Two spinless fermions in a double well, in one dimension

Two spinless fermions (ħ = m = 1) move in the continuum on the whole line, in the potential v(x) = −5 exp(−(x + 1)²) − 4 exp(−(x − 1)²). They have the softened dipolar repulsion w(r) = 1/(r² + 1)^(3/2). E is the lowest level, and E′ the second level.

Bounds, including those on v, orbital energies and Onsager's cost, are rounded outwards (lower ones down, upper ones up). Gaps come from the printed numbers.

Cutting the line at ±9 with Neumann conditions can only lower E, and v ≥ −0.001 outside. With one or two particles out there, their repulsion dropped and the rest bounded as below, the energy is at least −3.912 − 0.001 = −3.913 or −2 × 0.001 = −0.002. So a lower bound for |x| < 9 holds on the whole line, up to −3.913.

Inside the cuts, orbitals 1 to 4 have energies of at least −3.912, −3.001, −1.641, −0.529. Dropping w gives E ≥ −3.912 − 3.001 = −6.913.

Onsager: w is positive definite, so the two particles with countercharges 0.9 and 0.8 at −1 and 1 have energy ≥ 0, self-terms included. In place of their repulsion, v gains 0.9w(|x + 1|) + 0.8w(|x − 1|), at a cost of ½(2 + 0.9² + 0.8²)w(0) + 0.72w(2) ≤ 1.790. The new levels inside the cuts give E ≥ −3.117 − 2.258 − 1.790 = −7.165, worse than dropping w.

A preliminary trial state gives E ≤ −6.73. Bazley's inequality w ≥ P[P(w + c)⁻¹P]⁻¹P − c holds for any projection P and shift c > 0. If P keeps the orbital products with energy under the cutoff −6.73 + c, all others stay at or above −6.73, and a finite matrix gives the bound. For the orbitals (1,2) alone, ⟨w⟩ ≈ 0.301 − 0.119 ≈ 0.182 would become 1/0.4606 − 2 ≈ 0.171 at c = 2. The cutoff −4.73 keeps (1,2) and (1,3), where 1/(w + 2) ≈ [[0.461, −0.012], [−0.012, 0.444]]. From unrounded entries and orbital energies, H becomes [[−6.740, 0.060], [0.060, −5.297]], which gives −6.743. The best trial state's main configurations in the first eight orbitals have these uncertified weights.
orbitals | energy | in that matrix's lowest state | in the best trial state
(1,2) | −3.912 − 3.001 = −6.913 | 0.9983 | 0.9957
(2,3) | −3.001 − 1.641 = −4.642 | left out | 0.0019
(1,3) | −3.912 − 1.641 = −5.553 | 0.0017 | 0.0018
(1,4) | −3.912 − 0.529 = −4.441 | left out | 0.0003
all others | – | under 0.0005 | 0.0003

Rayleigh–Ritz with walls at ±9 gives upper bounds, and gaps are relative to w's effect, 0.173.
c | cutoff | Neumann states | lower | upper | gap | time
2 | −4.73 | 2 | −6.7423 | −6.7330 | 5.4% | 50 ms
3 | −3.73 | 7 | −6.7410 | −6.7385 | 1.4% | 40 ms
7 | 0.27 | 54 | −6.74004 | −6.73975 | 0.17% | 60 ms
15 | 8.27 | 263 | −6.739962 | −6.739945 | 0.0098% | 0.16 s
Neumann cuts at ±2 give −7.059 inside and −5.865 outside, and walls there give −6.437. Neumann cuts at ±3 give −6.744 inside and −4.005 outside, and walls there give −6.736. Altogether −6.739962 ≤ E ≤ −6.739945.

The same method encloses the other states.
state | bound without w (inside the cuts) | main orbitals and weight | lower | upper | minus E
second level | −5.553 | (1,3), 99% | −5.2920272 | −5.2920236 | [1.4479178, 1.4479384]
third level | −4.642 | (2,3), 97% | −4.4277711 | −4.4277678 | [2.3121739, 2.3121942]

Other repulsions give:
w | E | E′ − E
0.1/(r² + 1)^(3/2) | [−6.89428, −6.89427] | [1.36907, 1.36910]
0.25/(r² + 1)^(3/2) | [−6.86750, −6.86749] | [1.38263, 1.38265]
0.5/(r² + 1)^(3/2) | [−6.82385, −6.82384] | [1.40491, 1.40493]
1.5/(r² + 1)^(3/2) | [−6.66027, −6.66026] | [1.48842, 1.48844]